Bound states of a network with six attractive vertices and three leads

The wires are CE, CF, FG, GH, HJ, HK, IM, KL of length 1; AB, BC, BJ, CD, DE, FI, LM of length 2. Half-infinite leads start at A, G and L. A continuous ψ has the energy ∫ψ′² + Σαψ(vertex)², with α = −1 at J; α = −1/2 at A, E, G, K and L; α = 0 at B, F and H; α = 1 at C, D, I and M. Count the levels λ = −κ² below the continuum, and bound them.

Bounds on λ and κ are rounded outwards (lower ones down, upper ones up), and for the supersolution κ coth κℓ is rounded down and κ/sinh κℓ up. Percentages and factors come from the printed bounds, and are rounded up.

For given vertex values, named after the vertices, the least energy is approached with ψ linear on the wires and nearly constant on the leads:

3B²/2 + 4C² + 2D² + E² + 5F²/2 + 3G²/2 + 3H² + 5I²/2 + J²/2 + 3K²/2 + L² + 5M²/2 − AB − BC − BJ − CD − 2CE − 2CF − DE − 2FG − FI − 2GH − 2HJ − 2HK − 2IM − 2KL − LM
= 2(D − C/4 − E/4)² + (7/8)(E − 9C/7)² + (17/7)(C − 7B/34 − 7F/17)² + (3/2)(G − 2F/3 − 2H/3)² + (5/2)(I − F/5 − 2M/5)² + (1/2)(J − B − 2H)² + (3/2)(K − 2H/3 − 2L/3)² + (1/3)(L − 2H − 3M/2)² + (27/20)(M − 4F/27 − 20H/27)² + (593/459)(F − 189B/1186 − 374H/593)² − (5197/1779)(H + 2010B/5197)² + (13525/10394)(B − 5197A/13525)² − (5197/27050)A².

With two negative squares, there are exactly two negative levels.

Cutting every wire at its midpoint lowers all levels, and forcing ψ = 0 at a vertex's neighbours raises the lowest. Either way, each attractive vertex is left at the centre of a star, whose κ solves one equation.

vertex | cut star | pinned star
A | κ[1 + tanh(κ)] = 1/2, κ ≤ 0.37 | unbound: Σ1/ℓ = 1/2 ≥ 1/2
E | κ[tanh(κ/2) + tanh(κ)] = 1/2, κ ≤ 0.602 | unbound: Σ1/ℓ = 3/2 ≥ 1/2
G | κ[1 + 2 tanh(κ/2)] = 1/2, κ ≤ 0.367 | unbound: Σ1/ℓ = 2 ≥ 1/2
J | κ[tanh(κ/2) + tanh(κ)] = 1, κ ≤ 0.888 | unbound: Σ1/ℓ = 3/2 ≥ 1
K | κ[2 tanh(κ/2)] = 1/2, κ ≤ 0.723 | unbound: Σ1/ℓ = 2 ≥ 1/2
L | κ[1 + tanh(κ/2) + tanh(κ)] = 1/2, κ ≤ 0.336 | unbound: Σ1/ℓ = 3/2 ≥ 1/2

So λ₁ ≥ −0.789. No pinned star binds, though the network does.

For given vertex values, the least energy plus κ²∫ψ² is a quadratic form. Its matrix Q has the diagonal α + κ×(leads) + Σκ coth κℓ and the off-diagonals −κ/sinh κℓ. At κ = 0.45, (κ coth κℓ, κ/sinh κℓ) is (1.066, 0.968) for ℓ = 1; (0.628, 0.439) for ℓ = 2. Rounded down and applied to (28, 36, 11, 5, 11, 20, 40, 66, 7, 115, 63, 40, 10), Q gives

A: 0.578×28 − 0.439×36 = 0.38
B: 1.884×36 − 0.439×(28 + 11 + 115) = 0.218
C: 4.388×11 − 0.439×(36 + 5) − 0.968×(11 + 20) = 0.261
D: 2.256×5 − 0.439×(11 + 11) = 1.622
E: 1.194×11 − 0.968×11 − 0.439×5 = 0.291
F: 2.760×20 − 0.968×(11 + 40) − 0.439×7 = 2.759
G: 2.082×40 − 0.968×(20 + 66) = 0.032
H: 3.198×66 − 0.968×(40 + 115 + 63) = 0.044
I: 2.694×7 − 0.439×20 − 0.968×10 = 0.398
J: 0.694×115 − 0.439×36 − 0.968×66 = 0.118
K: 1.632×63 − 0.968×(66 + 40) = 0.208
L: 1.644×40 − 0.968×63 − 0.439×10 = 0.386
M: 2.694×10 − 0.968×7 − 0.439×40 = 2.604

Such a positive vector with no negative row (a supersolution) makes Q positive semidefinite, so λ₁ ≥ −0.2025. In general Q has one negative pivot for each level below −κ². Take the pivots from A to M.

At κ = 0.444 they are 0.569, 1.53, 4.25, 2.20, 0.837, 2.46, 1.69, 2.64, 2.59, 0.196, 0.619, 0.121, 0.185, and at 0.443 the negative one is M's −0.29, so −0.19714 ≤ λ₁ ≤ −0.19624.
At κ = 0.138 they are 0.151, −0.080, 7.07, 1.99, 0.719, 2.35, 1.23, 2.21, 2.37, 1.43, 0.969, 0.131, 0.060, and at 0.137 the negative ones are B's −0.094 and M's −0.16, so −0.01905 ≤ λ₂ ≤ −0.01876.

Against those upper bounds, κ² of the deepest cut stars overstates the binding energies by at most a factor of 4.1 and a factor of 28, and the supersolution, with κ set just above the numerical ground state's, overstates the first by at most 3.2%.